# A lower bound from separate bonds, with squares for the couplings between them: one Si=N bond of the molecule CON=[SiH2]

The molecule CH₅NOSi (SMILES CON=[SiH2]). Bond lengths in Å: N–Si 1.62. We keep 4 electrons in 4 atom-centred combinations of RHF/6-31G* orbitals, and freeze the other 36. They are 1 = sp(N→Si), 2 = sp(Si→N), 3 = p(N), 4 = p(Si). Only the Coulomb integrals (pp|qq) and the larger exchange integrals (pq|pq) are kept, and the mean field of the others is included in h.

H = Σ h_pq E_pq + ½ Σ (pq|rs) (E_pq E_rs − δ_qr E_ps), where E_pq = a†_p↑ a_q↑ + a†_p↓ a_q↓. It is defined by these rounded integrals, in units of 5 millihartree, with h_pq = h_qp and (pq|rs) = (qp|rs) = (rs|pq). Any others are zero.
h11 = −486, h22 = −281, h33 = −393, h44 = −238, h12 = −82, h34 = −22
(11|11) = 183, (11|22) = 87, (11|33) = 137, (11|44) = 63, (22|22) = 88, (22|33) = 72, (22|44) = 72, (33|33) = 140, (33|44) = 56, (44|44) = 74
(13|13) = 17, (24|24) = 9

Proved bounds are rounded outwards, the gaps between them come from the printed numbers, and a number after “at most” is rounded up. Means, estimates and other approximate numbers below are rounded one at a time, so a list of them can miss its exact total in the last digit, and one that shows as zero may just be small. The bounds and gains that are used to compare choices come from unrounded coefficients, so a proof with rounded ones can differ from them. Choices that are combined are tuned again together, so their gains do not simply add.

The aim is to bound the lowest energy E of 4 electrons from below, while solving nothing larger than two orbitals. Write E12 for E_pq with p = 1 and q = 2, n1 = E11, T12 = E12 + E21, d1 = n1 (n1 − 1)/2 for double occupation, and |X|² = X†X.

An exchange integral K = (pq|pq) contributes −½ K n_p n_q − 2K S_p·S_q + K P_pq to H, where S_p is the spin in orbital p and P_pq = (E_pq² + E_qp²)/2 moves a pair. Between fragments, count its first term as part of the Coulomb repulsion.

## Choosing the fragments

Keep together pairs of orbitals that form bonds in the Hartree–Fock state, and give each fragment the number of electrons that it has there, rounded:
A: orbitals 1 and 2, joined by h12 = −82, with two electrons
B: orbitals 3 and 4, joined by h34 = −22, with two electrons
Solving each bond in the mean field of the rest gives occupations near m = (1.4, 0.6, 1.2, 0.8). The potential that these put on each orbital from the other fragments is (204.6, 140.4, 223.1, 128.7). Measure each fragment's excess of electrons Q, and each bond's dipole D, from them:
QA = n1 + n2 − 2, QB = n3 + n4 − 2
DA = (n1 − n2)/2 − 0.4, DB = (n3 − n4)/2 − 0.2

Then, with the mean field's double counting as the constant,
H = −370.68 + HA + HB + W − 34 S1·S3 + 17 P13 − 18 S2·S4 + 9 P24
HA = −281.4 n1 − 140.6 n2 + 183 d1 + 88 d2 + 87 n1 n2 − 82 T12
HB = −169.9 n3 − 109.3 n4 + 140 d3 + 74 d4 + 56 n3 n4 − 22 T34
W = 82.75 QA QB + 35 QA DB + 26 QB DA + 61 DA DB

## A trial state

Each bond's lowest singlet comes from a 3 × 3 matrix. With the electrons created in the order of their orbitals, up before down, the fragments' states are close to
φA = 50|20⟩ + 35|↑↓⟩ − 35|↓↑⟩ + 19|02⟩, with ⟨HA⟩ ≈ −495.60 and ⟨DA²⟩ ≈ 0.38
φB = 43|20⟩ + 50|↑↓⟩ − 50|↓↑⟩ + 21|02⟩, with ⟨HB⟩ ≈ −251.14 and ⟨DB²⟩ ≈ 0.28
From the unrounded means, their product Φ has an energy of about −1117.42. Mixing in a little of what the couplings do to it, in amounts that are tuned numerically with the whole of H, gives
ψ = (1 − 0.2 DA DB) Φ
and summing exactly over its determinants shows that E ≤ −1118.83.

## A first bound

Each P_pq − 2 S_p·S_q is at least −1, as its two parts act on different occupations, so the exchange contributes at least −26. W has only cross terms, and since 2xy ≥ −x² − y², it becomes a sum of squares once enough of each Q² and D² is added. What is added is subtracted from that fragment's Hamiltonian. The amounts are tuned numerically. A Q² costs nothing so long as the fragment still prefers its own number of electrons, but a D² costs its mean value, so the tuning keeps those small.

Completing squares exactly, with the last Q eliminated, confirms that
W + 85.5 QA² + 48.9 QB² + 37.9 DA² + 41.2 DB² ≥ 0.
Subtract from each fragment's Hamiltonian all the terms that were added for it to complete squares, and also μQ, with μ = −32, which changes nothing as the Q add up to zero. Its lowest levels with each number of electrons, rounded down, are then these.

| fragment | 0 | 1 | 2 | 3 | 4 |
| --- | --- | --- | --- | --- | --- |
| A | −412.07 | −442.91 | −510.86 | −474.91 | −509.07 |
| B | −261.25 | −263.61 | −265.34 | −253.22 | −253.65 |

Adding the lowest of each gives E ≥ −370.68 − 26 − 510.86 − 265.34 = −1172.88.

The lower bound is at most 54.05 below the upper bound. Evaluating each nonnegative part in ψ shows where that slack lies.

| part | slack |
| --- | --- |
| the bound on the exchange | 26.00 |
| the quadratic form | 23.30 |
| fragment A, above its lowest level | 1.75 |
| fragment B, above its lowest level | 2.99 |
| rounding of the total and of the rows above | 0.01 |

## What to improve

The couplings lower the energy from Φ to ψ by only about 1.41, as they act at second order, while this bound pays for them at first order. The cure is to use squares whose large part gives zero on Φ.

With the best coefficients, better squares would gain this much (computed, not proved).

| better squares for | gain |
| --- | --- |
| the exchange | 17.48 |
| the dipoles | 25.01 |

Treat the exchange and the dipoles. Together they could gain about 45.34.

Besides rounding, two things can make a proof fall short: its tuning leaves safety margins, and it doesn't split a coupling between two fragments if either unrounded part would be under a fifth of it.

## Squares for the exchange

The spin S_p of one orbital in a bond turns the bond's singlet into its triplet. So does the anti-Hermitian spin current S_pq − S_qp, where S_pq = ½ a_p† σ a_q with σ the Pauli matrices. A combination Y of the two annihilates the singlet if, apart from its sign, the current's coefficient is the covalent amplitude divided by the sum of the ionic ones. Rounding that gives
Y1 = S1 − 0.51(S12 − S21)
Y2 = S2 + 0.51(S12 − S21)

For a spin S_r in another fragment, summing over components, |α Y_p + ½ τ S_r|²/α = τ S_p·S_r + α |Y_p|² + (τ²/4α) S_r², and α can grow until an excited level of p's fragment comes down to its ground state. With tuned values, and rounding up,
−34 S1·S3 + 68|Y1|² + 4.25 S3² ≥ 0
−18 S2·S4 + 61|Y2|² + 1.33 S4² ≥ 0

Removing a pair from orbital p, with b_p = a_p↓ a_p↑, either starts from Q > 0 in its fragment or ends at Q < −1. With brackets for the projectors on these, and e_p = 1 − n_p + d_p for an empty orbital, the squares |α b_p [Q > 0] + τ b_q|²/α + |α′ b_p† [Q < −1] + τ b_q†|²/α′ give, after rounding up,
8 P13 + 28 d1 [QA > 0] + 2.29 d3 + 20.2 e1 [QA < −1] + 3.17 e3 ≥ 0
9 P13 + 54 d3 [QB > 0] + 1.5 d1 + 42 e3 [QB < −1] + 1.93 e1 ≥ 0
9 P24 + 7.11 d2 [QA > 0] + 11.4 d4 + 75 e2 [QA < −1] + 1.08 e4 ≥ 0

## Squares for the dispersion

Give half of each product of two dipoles to each of its bonds. The terms of W with a dipole are then Σ D V, where the fields are
VA = 26 QB + 30.5 DB
VB = 35 QA + 30.5 DA
D doesn't vanish on a bond's state φ, but the anti-Hermitian current E_pq − E_qp excites φ in nearly the same way. So R = D + y (E_pq − E_qp) nearly annihilates it, when y minimizes the length of Rφ:
RA = DA − 0.41(E12 − E21), with ⟨|RA|²⟩ ≈ 0.002 in φA
RB = DB − 0.31(E34 − E43), with ⟨|RB|²⟩ ≈ 0.009 in φB
The current drops out of the cross term of the square w |R + V/2w|² = w |R|² + D V + V²/4w, because it commutes with V. That replaces D V by −V²/4w, a polarization energy, and subtracts w |R|² from the bond's Hamiltonian. So w can grow until that brings one of the bond's other levels down to φ. Tuning all the coefficients together gives w = 72.4 for A and w = 49.1 for B. What is left of W is its terms with two Q, which we call W′.

## The improved bound

Completing squares exactly, with the last Q eliminated, confirms that
W′ − VA²/289.6 − VB²/196.4 + 75.9 QA² + 30.8 QB² + 7.5 DA² + 4.9 DB² ≥ 0.
Subtract from each fragment's Hamiltonian all the terms that were added for it to complete squares, and also μQ, with μ = −41, which changes nothing as the Q add up to zero. Its lowest levels with each number of electrons, rounded down, are then these.

| fragment | 0 | 1 | 2 | 3 | 4 |
| --- | --- | --- | --- | --- | --- |
| A | −495.52 | −487.55 | −499.43 | −498.19 | −496.00 |
| B | −253.61 | −256.69 | −257.56 | −256.29 | −231.45 |

Adding the lowest of each gives E ≥ −370.68 − 499.43 − 257.56 = −1127.67.

The lower bound is at most 8.84 below the upper bound. Evaluating each nonnegative part in ψ shows where that slack lies.

| part | slack |
| --- | --- |
| the squares for S1·S3 | 2.23 |
| the squares for P13 | 1.62 |
| the squares for S2·S4 | 0.73 |
| the squares for P24 | 0.98 |
| the square with RA | 0.24 |
| the square with RB | 1.22 |
| the quadratic form | 1.52 |
| fragment A, above its lowest level | 0.27 |
| fragment B, above its lowest level | 0.03 |

## Result

So −1127.67 ≤ E ≤ −1118.83 is proved for this Hamiltonian. The window is 8.84 wide (about 44 millihartree). Diagonalizing in floating point gives E ≈ −1119.79, which isn't part of the proof.

# The same method for 6 electrons in 5 orbitals of the molecule CH₇B₂NO (SMILES NCBBO) with the three bonds at N in one plane

The molecule CH₇B₂NO (SMILES NCBBO, with its heavy atoms numbered from the left), with the three bonds at N in one plane. Bond lengths in Å: N–C 1.47; N–H6 1.02. We keep 6 electrons in 5 atom-centred combinations of RHF/6-31G* orbitals, and freeze the other 32. They are 1 = sp(N→C), 2 = sp(C→N), 3 = sp(N→H6), 4 = s(H6), 5 = p(N). Only the Coulomb integrals (pp|qq) and the larger exchange integrals (pq|pq) are kept, and the mean field of the others is included in h.

H = Σ h_pq E_pq + ½ Σ (pq|rs) (E_pq E_rs − δ_qr E_ps), where E_pq = a†_p↑ a_q↑ + a†_p↓ a_q↓. It is defined by these rounded integrals, in units of 10 millihartree, with h_pq = h_qp and (pq|rs) = (qp|rs) = (rs|pq). Any others are zero.
h11 = −357, h22 = −232, h33 = −361, h44 = −233, h55 = −313, h12 = −45, h13 = −14, h14 = −3, h23 = −5, h24 = −8, h34 = −44
(11|11) = 93, (11|22) = 52, (11|33) = 72, (11|44) = 39, (11|55) = 66, (22|22) = 78, (22|33) = 38, (22|44) = 26, (22|55) = 38, (33|33) = 95, (33|44) = 53, (33|55) = 66, (44|44) = 79, (44|55) = 39, (55|55) = 64
(13|13) = 6, (15|15) = 7, (35|35) = 7

The aim is to bound the lowest energy E of 6 electrons from below, while solving nothing larger than two orbitals.

## Choosing the fragments

Keep together pairs of orbitals that form bonds in the Hartree–Fock state, and give each fragment the number of electrons that it has there, rounded:
A: orbitals 1 and 2, joined by h12 = −45, with two electrons
B: orbitals 3 and 4, joined by h34 = −44, with two electrons
C: orbital 5, with two electrons
Solving each bond in the mean field of the rest gives occupations near m = (1.2, 0.8, 1.2, 0.8, 2). The potential that these put on each orbital from the other fragments is (239, 142.4, 238.2, 145.6, 211.6). Measure each fragment's excess of electrons Q, and each bond's dipole D, from them:
QA = n1 + n2 − 2, QB = n3 + n4 − 2, QC = n5 − 2
DA = (n1 − n2)/2 − 0.2, DB = (n3 − n4)/2 − 0.2

Then, with the mean field's double counting as the constant,
H = −613.12 + HA + HB + HC + W − 14 T13 − 3 T14 − 5 T23 − 8 T24 − 12 S1·S3 + 6 P13 − 14 S1·S5 + 7 P15 − 14 S3·S5 + 7 P35
HA = −118 n1 − 89.6 n2 + 93 d1 + 78 d2 + 52 n1 n2 − 45 T12
HB = −122.8 n3 − 87.4 n4 + 95 d3 + 79 d4 + 53 n3 n4 − 44 T34
HC = −101.4 n5 + 64 d5
W = 43 QA QB + 50.25 QA QC + 21 QA DB + 50.75 QB QC + 22 QB DA + 24.5 QC DA + 23.5 QC DB + 18 DA DB

## A trial state

Each bond's lowest singlet comes from a 3 × 3 matrix. With the electrons created in the order of their orbitals, up before down, the fragments' states are close to
φA = 50|20⟩ + 50|↑↓⟩ − 50|↓↑⟩ + 34|02⟩, with ⟨HA⟩ ≈ −232.03 and ⟨DA²⟩ ≈ 0.40
φB = 50|20⟩ + 46|↑↓⟩ − 46|↓↑⟩ + 30|02⟩, with ⟨HB⟩ ≈ −232.66 and ⟨DB²⟩ ≈ 0.40
φC = |2⟩, with ⟨HC⟩ ≈ −138.80
From the unrounded means, their product Φ has an energy of about −1216.62. Mixing in a little of what the couplings do to it, in amounts that are tuned numerically with the whole of H, gives
ψ = (1 − 0.08 DA DB + 0.04 E13 + 0.03 E14 + 0.01 E23 + 0.02 E24 + 0.05 E31 + 0.03 E32 + 0.02 E42) Φ
and summing exactly over its determinants shows that E ≤ −1217.10.

## A first bound

Each T lies between −2 and 2, so the hops between fragments contribute at least −60. Each P_pq − 2 S_p·S_q is at least −1, as its two parts act on different occupations, so the exchange contributes at least −20.

Completing squares exactly, with the last Q eliminated, confirms that
W + 54.3 QA² + 54.4 QB² + 28 QC² + 12.6 DA² + 12.5 DB² ≥ 0.
Subtract from each fragment's Hamiltonian all the terms that were added for it to complete squares, and also μQ, with μ = −9, which changes nothing as the Q add up to zero. Its lowest levels with each number of electrons, rounded down, are then these.

| fragment | 0 | 1 | 2 | 3 | 4 |
| --- | --- | --- | --- | --- | --- |
| A | −235.71 | −217.25 | −237.36 | −216.05 | −235.91 |
| B | −236.10 | −218.68 | −237.81 | −215.92 | −234.50 |
| C | −130.00 | −138.40 | −138.80 | none | none |

Adding the lowest of each gives E ≥ −613.12 − 60 − 20 − 237.36 − 237.81 − 138.8 = −1307.09.

The lower bound is at most 89.99 below the upper bound.

| part | slack |
| --- | --- |
| the bound on the hops | 59.55 |
| the bound on the exchange | 20.01 |
| the quadratic form | 9.72 |
| fragment A, above its lowest level | 0.43 |
| fragment B, above its lowest level | 0.28 |
| fragment C, above its lowest level | 0.00 |

## What to improve

The couplings lower the energy from Φ to ψ by only about 0.48, as they act at second order, while this bound pays for them at first order.

For the hops, it may help to use each bond's bonding and antibonding orbitals, which are nearly full and nearly empty unless the bond is stretched. Name them after the bond, with a star for antibonding. Before normalizing, simple ones are
A = (4, 3) and A* = (3, −4) on orbitals 1 and 2, with ⟨nA*⟩ ≈ 0.02 in φA
B = (4, 3) and B* = (3, −4) on orbitals 3 and 4, with ⟨nB*⟩ ≈ 0.02 in φB
Between the normalized orbitals, the hops are
−15.68 T(A, B) − 2.76 T(A, B*) − 0.76 T(A*, B) − 6.32 T(A*, B*)

With the best coefficients, better squares would gain this much (computed, not proved).

| better squares for | gain |
| --- | --- |
| the hops as they stand | 23.17 |
| the hops in terms of bonding and antibonding orbitals | 57.11 |
| the exchange | 17.96 |
| the dipoles | 9.66 |

Combined with the exchange and the dipoles, the two ways of treating the hops would gain about 51.59 and 85.33 in all, when tuned together. Treat the hops in terms of bonding and antibonding orbitals, the exchange and the dipoles.

## Squares for the hops that Pauli's principle blocks

A hop τ T between two nearly full orbitals p and q can hardly act. Summing over spin, |α a_p† − τ a_q†|²/α = τ T_pq + α (2 − n_p) + (τ²/α)(2 − n_q), in which both new terms nearly vanish on Φ. Between two nearly empty orbitals, use |α a_p + τ a_q|²/α in the same way. With α tuned, and rounding up,
−15.68 T(A, B) + 15.57(2 − nA) + 15.8(2 − nB) ≥ 0
−6.32 T(A*, B*) + 6.15 nA* + 6.5 nB* ≥ 0

## Squares for the charge transfer

Let [Q > 0] and [Q < 0] project on too many and too few electrons in the fragment of orbital p. Removing an electron from p either starts from Q > 0 or ends at Q < 0, so, summing over spin,
|α a_p [Q > 0] + τ a_q|²/α + |α′ a_p† [Q < 0] − τ a_q†|²/α′ = τ T_pq + α n_p [Q > 0] + (τ²/α) n_q + α′ (2 − n_p) [Q < 0] + (τ²/α′)(2 − n_q).
The terms with α and α′ act only on ionized fragments, whose levels have room to come down. A hop's coefficient can be split into a part τ for each of its ends, to use the room in both fragments. With tuned values, and rounding up,
−2.76 T(A, B*) + 3.36 nA [QA > 0] + 2.27 nB* + 35(2 − nA) [QA < 0] + 0.22(2 − nB*) ≥ 0
−0.76 T(A*, B) + 1.1 nB [QB > 0] + 0.53 nA* + 24(2 − nB) [QB < 0] + 0.03(2 − nA*) ≥ 0

## Squares for the exchange

The spin S_p of one orbital in a bond turns the bond's singlet into its triplet. So does the anti-Hermitian spin current S_pq − S_qp, where S_pq = ½ a_p† σ a_q with σ the Pauli matrices. A combination Y of the two annihilates the singlet if, apart from its sign, the current's coefficient is the covalent amplitude divided by the sum of the ionic ones. Rounding that gives
Y1 = S1 − 0.6(S12 − S21)
Y3 = S3 − 0.58(S34 − S43)

The spin of a filled or empty orbital gives zero on Φ as it is, so there Y_p = S_p. With tuned values, and rounding up,
−6 S1·S3 + 14|Y1|² + 0.65 S3² ≥ 0
−6 S1·S3 + 14|Y3|² + 0.65 S1² ≥ 0
−14 S1·S5 + 4.02|Y1|² + 12.2 S5² ≥ 0
−14 S3·S5 + 4.09|Y3|² + 12 S5² ≥ 0

Removing a pair from orbital p, with b_p = a_p↓ a_p↑, either starts from Q > 0 in its fragment or ends at Q < −1. With brackets for the projectors on these, and e_p = 1 − n_p + d_p for an empty orbital, the squares |α b_p [Q > 0] + τ b_q|²/α + |α′ b_p† [Q < −1] + τ b_q†|²/α′ give
2 P13 + 8.8 d1 [QA > 0] + 0.46 d3 + 32 e1 [QA < −1] + 0.13 e3 ≥ 0
4 P13 + 16 d3 [QB > 0] + d1 + 52 e3 [QB < −1] + 0.31 e1 ≥ 0
7 P15 + 20.7 e5 [QC < −1] + 2.37 e1 ≥ 0
7 P35 + 16.4 e5 [QC < −1] + 2.99 e3 ≥ 0

## Squares for the dispersion

The terms of W with a dipole are then Σ D V, where the fields are
VA = 22 QB + 24.5 QC + 9 DB
VB = 21 QA + 23.5 QC + 9 DA
D doesn't vanish on a bond's state φ, but the anti-Hermitian current E_pq − E_qp excites φ in nearly the same way. So R = D + y (E_pq − E_qp) nearly annihilates it, when y minimizes the length of Rφ:
RA = DA − 0.41(E12 − E21), with ⟨|RA|²⟩ ≈ 0.003 in φA
RB = DB − 0.42(E34 − E43), with ⟨|RB|²⟩ ≈ 0.001 in φB
Tuning all the coefficients together gives w = 27.8 for A and w = 31.3 for B.

## The improved bound

Completing squares exactly, with the last Q eliminated, confirms that
W′ − VA²/111.2 − VB²/125.2 + 30 QA² + 30.4 QB² + 31.3 QC² + 1.2 DA² + 1.5 DB² ≥ 0.
Subtract from each fragment's Hamiltonian all the terms that were added for it to complete squares, and also μQ, with μ = 13, which changes nothing as the Q add up to zero. Its lowest levels with each number of electrons, rounded down, are then these.

| fragment | 0 | 1 | 2 | 3 | 4 |
| --- | --- | --- | --- | --- | --- |
| A | −231.04 | −232.70 | −234.54 | −234.50 | −213.24 |
| B | −232.08 | −224.95 | −235.41 | −235.25 | −219.52 |
| C | −136.30 | −137.85 | −138.80 | none | none |

Adding the lowest of each gives E ≥ −613.12 − 234.54 − 235.41 − 138.8 = −1221.87.

The lower bound is at most 4.77 below the upper bound.

| part | slack |
| --- | --- |
| the squares for T(A, B) | 0.53 |
| the squares for T(A, B*) | 0.25 |
| the squares for T(A*, B) | 0.04 |
| the squares for T(A*, B*) | 0.33 |
| the squares for S1·S3 | 0.56 |
| the squares for P13 | 0.52 |
| the squares for S1·S5 | 0.00 |
| the squares for P15 | 0.32 |
| the squares for S3·S5 | 0.00 |
| the squares for P35 | 0.35 |
| the square with RA | 0.19 |
| the square with RB | 0.13 |
| the quadratic form | 0.55 |
| fragment A, above its lowest level | 0.46 |
| fragment B, above its lowest level | 0.55 |
| fragment C, above its lowest level | 0.00 |
| rounding of the total and of the rows above | −0.01 |

## Result

So −1221.87 ≤ E ≤ −1217.10 is proved for this Hamiltonian. The window is 4.77 wide (about 48 millihartree). Diagonalizing in floating point gives E ≈ −1217.27, which isn't part of the proof.